A one-dimensional atom A₂B₂C with contact forces

The real line holds two bosons A of mass 5 and charge −1, two bosons B of mass 9 and charge 1 and a fixed centre C of charge 1. H = Σpᵢ²/2mᵢ + Σgᵢⱼδ(xᵢ − xⱼ) over ten pairs (ħ = 1), with the charges' products g(AA) = 1, g(AB) = −1, g(AC) = −1, g(BB) = 1 and g(BC) = 1. Is A₂B₂C stable, and where is the bottom E of its spectrum?

Decimal bounds are rounded outwards (lower ones down, upper ones up). Percentages come from the printed bounds.

A pair of reduced mass μ has the cusp exp(−κ|x|), with κ = −μg: κ(AA) = −1 × 5/2 = −5/2, κ(AB) = 1 × 45/14 = 45/14, κ(AC) = 1 × 5 = 5, κ(BB) = −1 × 9/2 = −9/2 and κ(BC) = −1 × 9 = −9. So AB is bound at −½ × 45/14 × 1 = −45/28 and AC is bound at −½ × 5 × 1 = −5/2.

Share each particle's kinetic energy equally among its attractive pairs (three for A, two for B), which then have reduced masses μ(AB) = 90/11 and μ(AC) = 15. Dropping the AA, BB and BC repulsion leaves E ≥ −Σμg²/2 = −345/11 ≥ −31.3637.

Barta: E is at least the least Hψ/ψ of any positive ψ. The product ψ of the ten cusps cancels every δ, and decays in each gap at the rate a = Σκ of the pairs spanning it. With vᵢ = −∂ᵢ ln ψ/mᵢ, the 16 orderings up to reflection have
ordering | a | v | Hψ/ψ = −Σ½mv²
AABBC | 125/14, 160/7, 41/14, −8 | −25/14, −39/14, 31/14, 17/14, 0 | −785/14
AABCB | 125/14, 160/7, 41/14, −99/14 | −25/14, −39/14, 31/14, 0, −11/14 | −731/14
AACBB | 125/14, 160/7, −36/7, −99/14 | −25/14, −39/14, 0, 3/14, −11/14 | −425/14
ABABC | 125/14, −32/7, 41/14, −8 | −25/14, 3/2, −3/2, 17/14, 0 | −425/14
ABACB | 125/14, −32/7, 41/14, −99/14 | −25/14, 3/2, −3/2, 0, −11/14 | −53/2
ABBAC | 125/14, −32/7, −127/14, −8 | −25/14, 3/2, 1/2, −3/14, 0 | −1895/98
ABBCA | 125/14, −32/7, −127/14, 125/14 | −25/14, 3/2, 1/2, 0, 25/14 | −2665/98
ABCAB | 125/14, −32/7, −32/7, −99/14 | −25/14, 3/2, 0, 1/2, −11/14 | −43/2
ABCBA | 125/14, −32/7, −32/7, 125/14 | −25/14, 3/2, 0, −3/2, 25/14 | −3547/98
ACABB | 125/14, −127/14, −36/7, −99/14 | −25/14, 0, −11/14, 3/14, −11/14 | −25/2
ACBAB | 125/14, −127/14, −32/7, −99/14 | −25/14, 0, −1/2, 1/2, −11/14 | −25/2
BAABC | −99/14, −32/7, 41/14, −8 | 11/14, −1/2, −3/2, 17/14, 0 | −1535/98
BAACB | −99/14, −32/7, 41/14, −99/14 | 11/14, −1/2, −3/2, 0, −11/14 | −1157/98
BABAC | −99/14, −32/7, −127/14, −8 | 11/14, −1/2, 1/2, −3/14, 0 | −65/14
BACAB | −99/14, −32/7, −32/7, −99/14 | 11/14, −1/2, 0, 1/2, −11/14 | −667/98
BBAAC | −99/14, −36/7, −127/14, −8 | 11/14, −3/14, 11/14, −3/14, 0 | −65/14
The least value, in AABBC, proves E ≥ −785/14 ≥ −56.0715. The rate between AC and AB₂ is −127/14, so ψ is not normalizable and is no trial state.

The v need not be a gradient. Squaring ∂ᵢ + mᵢvᵢ proves E ≥ −max Σ½mv² whenever the separation speeds of two neighbours, before and after their exchange, add up to at least −2g: −2 for AA, 2 for AB, 2 for AC, −2 for BB and −2 for BC. The centre C keeps v = 0. The optimum rounds to this, with v reversed and negated in mirror images.
ordering | v | Σ½mv²
AABBC | −0.63, −1.47, 0.94, 0.22, 0 | 10.5885
AABCB | −0.47, −1.47, 1.08, 0, 0 | 11.2033
AACBB | −0.93, −1.84, 0, 0.01, 0.03 | 10.63075
ABABC | −1.31, −0.14, −0.51, 1.13, 0 | 10.77475
ABACB | −1.57, −0.62, −1.17, 0, 0 | 11.3143
ABBAC | −1.62, 0.07, −0.86, −0.47, 0 | 10.4635
ABBCA | −1.14, 0.6, 0.06, 0, 1.56 | 10.9692
ABCAB | −1.17, 0.65, 0, 0.83, 0.96 | 11.19295
ABCBA | −1.2, 0.67, 0, −0.67, 1.2 | 11.2401
ACABB | −1.51, 0, 0.18, 1.04, 0.22 | 10.86625
ACBAB | −1.51, 0, −0.83, 0.34, 0.64 | 10.9325
BAABC | −0.78, 0.1, −0.84, 1.17, 0 | 10.68685
BAACB | −1.27, −0.22, −1.22, 0, 0 | 11.10005
BABAC | −1.21, −0.84, −0.54, −0.52, 0 | 10.34065
BACAB | −0.96, −0.78, 0, 0.78, 0.96 | 11.3364
BBAAC | −0.51, −1.32, 0.42, −0.53, 0 | 10.1545
In ABCAB, for instance, AB has 1.82 + 0.18 = 2 with BACAB, BC has −0.65 − 0.83 = −1.48 with ACBAB, CA has 0.83 + 1.17 = 2 with ABACB and AB has 0.13 + 1.87 = 2 with ABCBA. Hence E ≥ −11.3364.

For an upper bound, let the rate in a gap depend freely on the two groups that it separates: a = 7 for A–AB₂C, 2.8 for B–A₂BC, 6.2 for C–A₂B₂, 17.6 for A₂–B₂C, 4.7 for AB–ABC, 4.2 for AC–AB₂, 7.4 for B₂–A₂C and 11.1 for BC–A₂B.
ordering | probability | v | Σ½mv² | contacts Σga
AABBC | 0.0052 | −1.4, −2.12, 13/18, 49/90, 0 | 19.82 | 7 − 17.6 + 11.1 + 6.2 = 6.7
AABCB | 0.0116 | −1.4, −2.12, 13/18, 0, 14/45 | 18.92 | 7 − 17.6 + 11.1 + 2.8 = 3.3
AACBB | 0.0173 | −1.4, −2.12, 0, 23/45, 14/45 | 17.75 | 7 − 17.6 + 7.4 + 2.8 = −0.4
ABABC | 0.0195 | −1.4, 23/90, −1.28, 49/90, 0 | 10.62 | −7 − 4.7 − 11.1 + 6.2 = −16.6
ABACB | 0.0433 | −1.4, 23/90, −1.28, 0, 14/45 | 9.725 | −7 − 4.7 − 11.1 + 2.8 = −20
ABBAC | 0.0517 | −1.4, 23/90, 1/18, −0.4, 0 | 5.608 | −7 + 4.7 − 4.2 − 6.2 = −12.7
ABBCA | 0.0458 | −1.4, 23/90, 1/18, 0, 1.4 | 10.11 | −7 + 4.7 + 4.2 − 7 = −5.1
ABCAB | 0.1022 | −1.4, 23/90, 0, 0.38, 14/45 | 5.990 | −7 + 4.7 − 4.7 − 2.8 = −9.8
ABCBA | 0.0204 | −1.4, 23/90, 0, −23/90, 1.4 | 10.39 | −7 + 4.7 + 4.7 − 7 = −4.6
ACABB | 0.0726 | −1.4, 0, −0.64, 23/45, 14/45 | 7.535 | −7 − 4.2 − 7.4 + 2.8 = −15.8
ACBAB | 0.1144 | −1.4, 0, −1/18, 0.38, 14/45 | 5.710 | −7 + 4.2 − 4.7 − 2.8 = −10.3
BAABC | 0.0489 | −14/45, −0.38, −1.28, 49/90, 0 | 6.226 | −2.8 + 4.7 − 11.1 + 6.2 = −3
BAACB | 0.1082 | −14/45, −0.38, −1.28, 0, 14/45 | 5.328 | −2.8 + 4.7 − 11.1 + 2.8 = −6.4
BABAC | 0.1291 | −14/45, −0.38, 1/18, −0.4, 0 | 1.210 | −2.8 − 4.7 − 4.2 − 6.2 = −17.9
BACAB | 0.1278 | −14/45, −0.38, 0, 0.38, 14/45 | 1.593 | −2.8 − 4.7 − 4.7 − 2.8 = −15
BBAAC | 0.0820 | −14/45, −23/45, 0.64, −0.4, 0 | 3.035 | 2.8 − 7.4 + 4.2 − 6.2 = −6.6
The unrounded entries give E ≤ −5.5180, and sums of 3, 8 and 24 such functions, with identical particles told apart and then symmetrized, give −5.8797, −6.3281 and −6.5586 (4.1 s).

Against E ≤ −6.5586, relative gaps are 378% for shared kinetic energy, 755% for Barta and 71% for the unrounded v, whose bound is −11.2249 (50 ms). Dropping the AA repulsion lowers that to −13.901. Dropping the BB repulsion lowers that to −11.905. Dropping the BC repulsion lowers that to −12.299.

The same bound on the fragments gives thresholds of at least −7.4793 for B + A₂BC, at least −6.6706 for A + AB₂C, at least −6.3283 for AB + ABC, at least −5.6767 for AC + AB₂, at least −5.2333 for C + A₂B₂, at least −3.4723 for B₂ + A₂C, at least −2.6183 for BC + A₂B and 0 for A₂ + B₂C. The upper bound is not below the value for B + A₂BC, so stability is left open.